He₂³⁺ at a bond length of 2 in a magnetic field of 5: finding a lower bound with a short, complete proof

An electron moves around two fixed nuclei on the z axis: A, of charge 2, at z = −1, and B, of charge 2, at z = 1. Its distances are a from A, b from B and ρ from the axis. A magnetic field of strength 5 is parallel to z. In the symmetric gauge, and with spin left out, it adds 5²/8 times the squared distance from the axis. E is the lowest level with angular momentum 0 about the z axis. In atomic units, without the constant Coulomb energy between A and B,
  H = −∇²/2 + V, with V = −2/a − 2/b + 25ρ²/8.
A large variational calculation gives a computed E, which guides the searches but is not used in the proofs. The task is to prove a lower bound without a basis set, and to find an upper bound.

Use the prolate spheroidal coordinates λ = (a + b)/2 and μ = (a − b)/2, and let p = λ² − μ², so that λ ≥ 1, −1 ≤ μ ≤ 1 and V = 25(1 − μ²)(λ² − 1)/8 − 4λ/p. The lowest state is unique and has no nodes, so it is a function of λ and μ that is even in μ. With Δ = ∇²,
  |∇λ|² = (λ² − 1)/p, |∇μ|² = (1 − μ²)/p, ∇λ·∇μ = 0, Δλ = 2λ/p, Δμ = −2μ/p.

The local energy of φ = exp(−S) is
  W = Hφ/φ = V + ΔS/2 − |∇S|²/2.
For any state ψ of this form, integration by parts gives ⟨ψ|H − W|ψ⟩ = ∫|∇ψ − ψ∇φ/φ|²/2 ≥ 0, so E ≥ inf W (Barta's inequality). Here S must be finite inside the region. It may have cusps, but no kink across a surface, which would add a delta function to W. To be checked by hand, the proof must be short, so allow at most 25 terms in the numerator of W minus a constant, as one fraction in λ and μ. Limits are for ε → 0⁺. Proved bounds are rounded outwards, the window comes from the printed bounds, and its percentage is rounded up.

A beam search adds simple terms to S one at a time, within that limit, with constants sized from the variational calculation. At each step it keeps up to three forms of S, judged by their gap to the computed E and the length of the numerator, and in all it tries about 240. The steps below retrace the start of the winning form, and show in hindsight that all but the last fall short of the final bound. Each new term is compared with others that are picked afterwards, from those that do clearly worse, or from the best few of those that are too long for the search.

Start with S = αλ, for which
  W = −α²(λ² − 1)/(2p) + 25(1 − μ²)(λ² − 1)/8 + (α − 4)λ/p.
A search over simple configurations finds one that bounds inf W from above.
  At λ = 1.2, μ = 1 (on the axis, 0.20 from B), W is W₁ = −α²/2 + 30α/11 − 120/11.
So inf W ≤ W₁ = −870/121 − (11α − 30)²/242. Whatever the coefficients, that is at most −7.1.

Some candidates for a term βf, with all the coefficients optimized (computed):
  f | terms in the numerator | best β | inf W
  λ/(3 + λ) | 25 | no gain (meaning under about 1% of what is left to gain)
  μ⁴ | 10 | −0.51 | −3.9
  μ² | 8 | −1.0 | −3.2
  μ²(1 − μ²)(λ² − 1)/λ | 27 | no gain
  (1 − μ²)(λ² − 1) | 11 | 0.63 | −6.8
  ln(1 + λ²) | 17 | no gain
Another candidate within the limit, λμ², does better at this step. But the winning form has f = μ², for which Δf = 2(1 − 3μ²)/p, so that S = αλ + βμ² and
  W = β(1 − μ²)/p − α²(λ² − 1)/(2p) + 25(1 − μ²)(λ² − 1)/8 + (α − 4)λ/p − 2βμ²/p − 2β²μ²(1 − μ²)/p.
A search over simple configurations finds a few that bound inf W from above.
  At λ = 1/ε + 1, μ = 1 (far away, on the axis, on the side of B), W tends to W₁ = −α²/2.
  At λ = 1, μ = 0.5 (between A and B, 0.50 from B), W is W₂ = −β²/2 + 4α/3 + β/3 − 16/3.
  At λ = 1.4, μ = 1 (on the axis, 0.40 from B), W is W₃ = −α²/2 + 35α/24 − 25β/12 − 35/6.
So inf W ≤ W₁/6 + W₂/2 + W₃/3 = −α²/4 − β²/4 + 83α/72 − 19β/36 − 83/18 = −15571/5184 − (36α − 83)²/5184 − (18β + 19)²/1296. Whatever the coefficients, that is at most −3.

Some candidates for a term γf, with all the coefficients optimized (computed):
  f | terms in the numerator | best γ | inf W
  ln(2 + λ²μ²) | 22 | −0.23 | −3.16
  λ(1 − μ²)(λ² − 1)/(1 + λ) | 14 | 1.2 | −2.69
  μ²(1 − μ²)(λ² − 1)/λ | 29 | 0.28 | −3.08
The winning form has f = λ(1 − μ²)(λ² − 1)/(1 + λ), for which Δf = −2(1 − 2λ² − μ² + 2λμ²)/(λ² − μ²), so that S = αλ + βμ² + γλ(1 − μ²)(λ² − 1)/(1 + λ).
The winning form has one more term, λμ⁴, which raises inf W to about −2.39 (computed). But no short proof is found beyond this step, so stop here.
This step's optimum has α ≈ 2.20, β ≈ −0.935 and γ ≈ 1.18. To leave room to round the coefficients, aim for E ≥ −2.74. No short proof of that is found, so settle for E ≥ −2.9. The best bound proved along the way is E ≥ −2.45, with S = 25λ/12 − 17μ²/12 + 7λ(1 − μ²)(λ² − 1)/(6(1 + λ)) + λμ⁴/4, but its proof is not short enough to check by hand.

Round the coefficients to fractions one at a time, optimizing the rest again. Repeat with larger denominators, and keep the shortest proof found. With S = 9λ/4 − μ² + λ(1 − μ²)(λ² − 1)/(1 + λ),
  ∂S/∂λ = 9/4 + (1 − μ²)(λ² − 1)/(1 + λ) + 2λ²(1 − μ²)/(1 + λ) − λ(1 − μ²)(λ² − 1)/(1 + λ)²
  ∂S/∂μ = −2μ − 2λμ(λ² − 1)/(1 + λ)
  ΔS = −(8 − 9λ − 8λ² − 16μ² + 8λμ²)/(2(λ² − μ²))
Multiply W + 2.9 by D = 160(λ² − μ²), which is positive, one part at a time:
  D(V + 2.9) = −640λ − 36λ² + 36μ² + 500λ⁴ − 500μ⁴ − 500λ⁴μ² + 500λ²μ⁴
  DΔS/2 = −320 + 360λ + 320λ² + 640μ² − 320λμ²
  D|∇S|²/2 = 5(5 + 8λ + 4μ² − 8λμ²)²(λ² − 1) + 320μ²(1 − λ + λ²)²(1 − μ²)
    = −125 − 400λ − 195λ² + 120μ² + 400λ³ − 560λμ² + 320λ⁴ + 1800λ²μ² − 400μ⁴ − 720λ³μ² + 960λμ⁴ − 320λ⁴μ² − 1200λ²μ⁴ + 320λ³μ⁴
  N = D(W + 2.9) = −195 + 120λ + 479λ² + 556μ² − 400λ³ + 240λμ² + 180λ⁴ − 1800λ²μ² − 100μ⁴ + 720λ³μ² − 960λμ⁴ − 180λ⁴μ² + 1700λ²μ⁴ − 320λ³μ⁴
Using the symmetry, put λ = 1 + v, with 0 ≤ μ ≤ 1 and v ≥ 0. Then
  N = 184 + 598v − 464μ² + 359v² − 1920μ²v + 320v³ + 320μ⁴ − 720μ²v² + 180v⁴ + 1480μ⁴v + 740μ⁴v² − 180μ²v⁴ − 320μ⁴v³
    = (107 + 474v + 180v²)(2 − 3μ²)²/3 + 3(1 − 6v)² + 4(1 − 9μ²v)²/3 + 36(1 + 5v⁴)(1 − μ²) + (1 + 320v³)(1 − μ⁴) + 2v + 11v² + 58μ⁴v + 92μ⁴v²
In the final forms, every term is a product of squares and of factors that are nonnegative in the allowed ranges, so W ≥ −2.9 everywhere, and E ≥ −2.9.

For an upper bound, try ψ = P exp(−S), with S = αλ and P a polynomial. With the parameters optimized (computed), a constant polynomial gives −1.531.
For one more term in it, eight candidates are tried. The best, and a few of those that do clearly worse, would give:
  λ: −1.553
  μ²: −2.069
  λ²μ²: −2.149
Keep λ²μ².
The other seven are tried for the next term, and are listed in the same way:
  μ⁴: −2.154
  λ³: −2.162
  (1 − μ²)(λ² − 1): −2.157
  λ: −2.151
  λμ²: −2.160
Keep λ³.

Take S = 7λ/2 and P = 6 + 9λ²μ² − λ³. By the variational principle E ≤ ⟨WP² + |∇P|²/2⟩/⟨P²⟩, where ⟨X⟩ is the mean of X with weight exp(−2S). Here
  W = V + ΔS/2 − |∇S|²/2 = 49/(8p) − 25/8 − λ/(2p) − 49λ²/(8p) + 25λ²/8 + 25μ²/8 − 25λ²μ²/8
  P² = 36 − 12λ³ + 108λ²μ² + λ⁶ − 18λ⁵μ² + 81λ⁴μ⁴
  |∇P|²/2 = −9(λ⁴ − 12λ³μ² − λ⁶ − 36λ⁴μ² + 36λ²μ⁴ + 12λ⁵μ²)/(2p)
The volume element is proportional to λ² − μ², with μ from 0 to 1 and λ from 1 to ∞. Every integrand is then a polynomial times exp(−kλ), and the integrals Aₙ of λⁿ exp(−kλ) obey Aₙ = A₀ + nAₙ₋₁/k.
With the exact means, ⟨P²⟩ ≈ 69.7678 and ⟨WP² + |∇P|²/2⟩ ≈ −150.281, which proves E ≤ −2.154.

Together, −2.9 ≤ E ≤ −2.154, a window of 0.746. The continuum starts at 2.5, so the state is bound, and the window is at most 17% of its binding energy.